How small can Pa¹⁰⁺ be?

The protactinium ion Pa¹⁰⁺ has 81 electrons and a fixed nucleus, with H = Σᵢ(−½∇ᵢ² − 91/rᵢ) + W (continuum, nonrelativistic, atomic units), where W sums 1/rᵢⱼ over 3240 pairs. What do bounds on energies prove about ⟨Σrᵢ⟩, ⟨Σrᵢ²⟩ and ⟨Σ1/rᵢ²⟩ in an exact ground state, of energy E?

Bounds are rounded outwards (lower ones down, upper ones up), as are the two percentages that pin ⟨Σ1/rᵢ²⟩. The gap and percentages come from the printed numbers.

The Hartree–Fock determinant [Xe] 4f¹⁴ 5d¹⁰ 6s² 6p ²P° gives E ≤ −24984. So for an observable A and any number t, a lower bound L on H + tA gives, in the ground state, t⟨A⟩ ≥ L − E ≥ L + 24984. Smearing the 81 electrons to Gaussians of width s lowers their repulsion, and their difference from a screening charge (charges q shaped like exp(−r²/a²)) has a positive Coulomb energy. Dropping that square gives Onsager's inequality W ≥ Σᵢu(rᵢ) − D, with u(r) = maxₛ[Σq erf(r/√(a² + s²))/r − 1/(√(2π)s)] and D = ΣΣqq′/√(π(a² + a′²)). That leaves independent electrons, whose lowest levels we add up. At t = 0, (q, a) = (3.6, 0.023), (14.2, 0.082), (34.7, 0.25), (28, 0.69) gives D ≤ 9236.81 (the unrounded sum of self-energies near 225, 981, 1921, 453 and cross terms near 677, 561, 165, 2113, 646, 1494). At a few radii, with one term for each Gaussian and the smeared electron's self-energy last, adding the terms as rounded:

r | best s | u(r) | screened charge 91 − ru
0.01 | 0.012 | 149 + 192 + 156 + 46 − 33 = 510 | 85.9
0.03 | 0.017 | 103 + 183 + 156 + 46 − 23 = 465 | 77.1
0.1 | 0.036 | 36.0 + 125.8 + 147.3 + 45.4 − 11.1 = 343.4 | 56.7
0.3 | 0.084 | 12.0 + 47.3 + 103.2 + 42.8 − 4.7 = 200.6 | 30.8
1 | 0.31 | 3.60 + 14.20 + 34.69 + 26.28 − 1.29 = 77.48 | 13.5
3 | 1.2 | 1.20 + 4.73 + 11.56 + 9.31 − 0.33 = 26.47 | 11.6

Lower bounds on the filled levels of −½∇² − 91/r + u are 1s² −3645.00, 2s² −640.17, 2p⁶ −621.13, 3s² −166.60, 3p⁶ −156.91, 3d¹⁰ −138.31, 4s² −46.61, 4p⁶ −42.06, 4d¹⁰ −33.44, 4f¹⁴ −21.49, 5s² −14.54, 5p⁶ −12.73, 5d¹⁰ −9.52, 6s² −6.21, 5f −5.73, so E ≥ −16154.53 − 9236.81 ≥ −25392. That gap, 408 or 1.6% of the upper bound's size, gets divided by t, so t can't be small, while a large t distorts the atom.

The virial theorem puts the kinetic energy at T ≤ 25392. Hardy's inequality gives ⟨Σ1/rᵢ²⟩ ≤ 8T ≤ 203136. Filling oscillator shells, 2 × 1.5 + 6 × 2.5 + 12 × 3.5 + 20 × 4.5 + 30 × 5.5 + 11 × 6.5 = 386.5, gives ⟨Σrᵢ²⟩ ≥ 386.5²/2T ≥ 2.9. Filling hydrogenic ones gives ⟨Σ1/rᵢ⟩ ≤ 2√((2/2 + 8/8 + 18/18 + 32/32 + 21/50)T) ≤ 671, so ⟨Σrᵢ⟩ ≥ 81²/671 ≥ 9.7. Adding tA to the one-electron potential, and refitting the screening, gives, around the best t:

A | t | L | ⟨A⟩
Σ1/rᵢ² | −0.015 | −26099 | ≤ 74334
Σ1/rᵢ² | −0.03 | −26916 | ≤ 64400
Σ1/rᵢ² | −0.07 | −29997 | ≤ 71615
Σ1/rᵢ² | 0.03 | −24212 | ≥ 25733
Σ1/rᵢ² | 0.07 | −22967 | ≥ 28814
Σ1/rᵢ² | 0.15 | −21130 | ≥ 25693
Σrᵢ | 70 | −23441 | ≥ 22.0
Σrᵢ | 150 | −21511 | ≥ 23.1
Σrᵢ | 300 | −18291 | ≥ 22.3
Σrᵢ² | 70 | −24399 | ≥ 8.3
Σrᵢ² | 150 | −23569 | ≥ 9.4
Σrᵢ² | 300 | −22340 | ≥ 8.8

With the term 150r², (q, a) = (2.5, 0.019), (9.6, 0.061), (21, 0.16), (47.7, 0.36) gives D ≤ 11132.47 and, per electron, the lower bounds 1s² −3602.32, 2s² −601.04, 2p⁶ −581.46, 3s² −130.09, 3p⁶ −120.30, 3d¹⁰ −101.49, 4s² −5.47, 4p⁶ −0.99, 4d¹⁰ 7.30, 4f¹⁴ 17.95, 5s² 49.97, 5p⁶ 52.18, 5d¹⁰ 55.88, 5g³ 59.05, so H + tA ≥ −12435.97 − 11132.47 ≥ −23569. Hence ⟨Σrᵢ²⟩ ≥ (−23569 + 24984)/150 ≥ 9.4. Compared with t = 0, this filling has 3 more in 5g, with 1 fewer in 5f and 2 fewer in 6s.

With the term 150r, (q, a) = (2.5, 0.019), (9.9, 0.061), (26.8, 0.17), (41.7, 0.38) gives D ≤ 11368.70 and, per electron, the lower bounds 1s² −3590.54, 2s² −583.88, 2p⁶ −565.32, 3s² −105.10, 3p⁶ −95.96, 3d¹⁰ −78.64, 4s² 27.09, 4p⁶ 31.35, 4d¹⁰ 39.14, 4f¹⁴ 49.01, 5s² 83.54, 5p⁶ 85.64, 5d¹⁰ 89.21, 5f³ 92.81, so H + tA ≥ −10141.85 − 11368.70 ≥ −21511. Hence ⟨Σrᵢ⟩ ≥ (−21511 + 24984)/150 ≥ 23.1.

The term −0.03/r² lowers the effective l of s states to √(¼ − 0.06) − ½ = −0.064. Then (q, a) = (3.3, 0.02), (13.9, 0.078), (34, 0.24), (29.3, 0.67) gives D ≤ 9343.36 and, per electron, the lower bounds 1s² −4216.64, 2s² −699.67, 2p⁶ −636.33, 3s² −179.67, 3p⁶ −159.76, 3d¹⁰ −139.17, 4s² −50.05, 4p⁶ −42.73, 4d¹⁰ −33.57, 4f¹⁴ −21.37, 5s² −15.37, 5p⁶ −12.82, 5d¹⁰ −9.47, 6s² −6.44, 5f −5.66, so H + tA ≥ −17572.46 − 9343.36 ≥ −26916. Hence ⟨Σ1/rᵢ²⟩ ≤ (−26916 + 24984)/(−0.03) ≤ 64400.

For comparison, per electron in the determinant's (not canonical) orbitals:

subshell | ⟨1/r²⟩ | ⟨r⟩ | ⟨r²⟩
1s | 16394 | 0.0166 | 0.000369
2s | 1858 | 0.0695 | 0.00566
2p | 621 | 0.0587 | 0.00416
3s | 435 | 0.173 | 0.0341
3p | 146 | 0.164 | 0.0312
3d | 85.4 | 0.142 | 0.0236
4s | 118 | 0.370 | 0.154
4p | 39.2 | 0.370 | 0.155
4d | 22.0 | 0.367 | 0.154
4f | 13.4 | 0.355 | 0.147
5s | 30.2 | 0.763 | 0.649
5p | 9.76 | 0.798 | 0.711
5d | 4.93 | 0.878 | 0.869
6s | 7.73 | 1.53 | 2.58
6p | 2.56 | 1.63 | 2.92
sum over all 81 | 43895 | 34.7 | 27.7

So ⟨Σ1/rᵢ²⟩, of which 1s supplies 75%, is pinned between 65% and 147% of the determinant's value. The bound on ⟨Σrᵢ⟩ reaches 67% (from T alone, 28%), and that on ⟨Σrᵢ²⟩, of which 5d supplies 31%, reaches 34% (from T alone, 10%). Neither gets an upper bound, since for t < 0 the energy is unbounded below.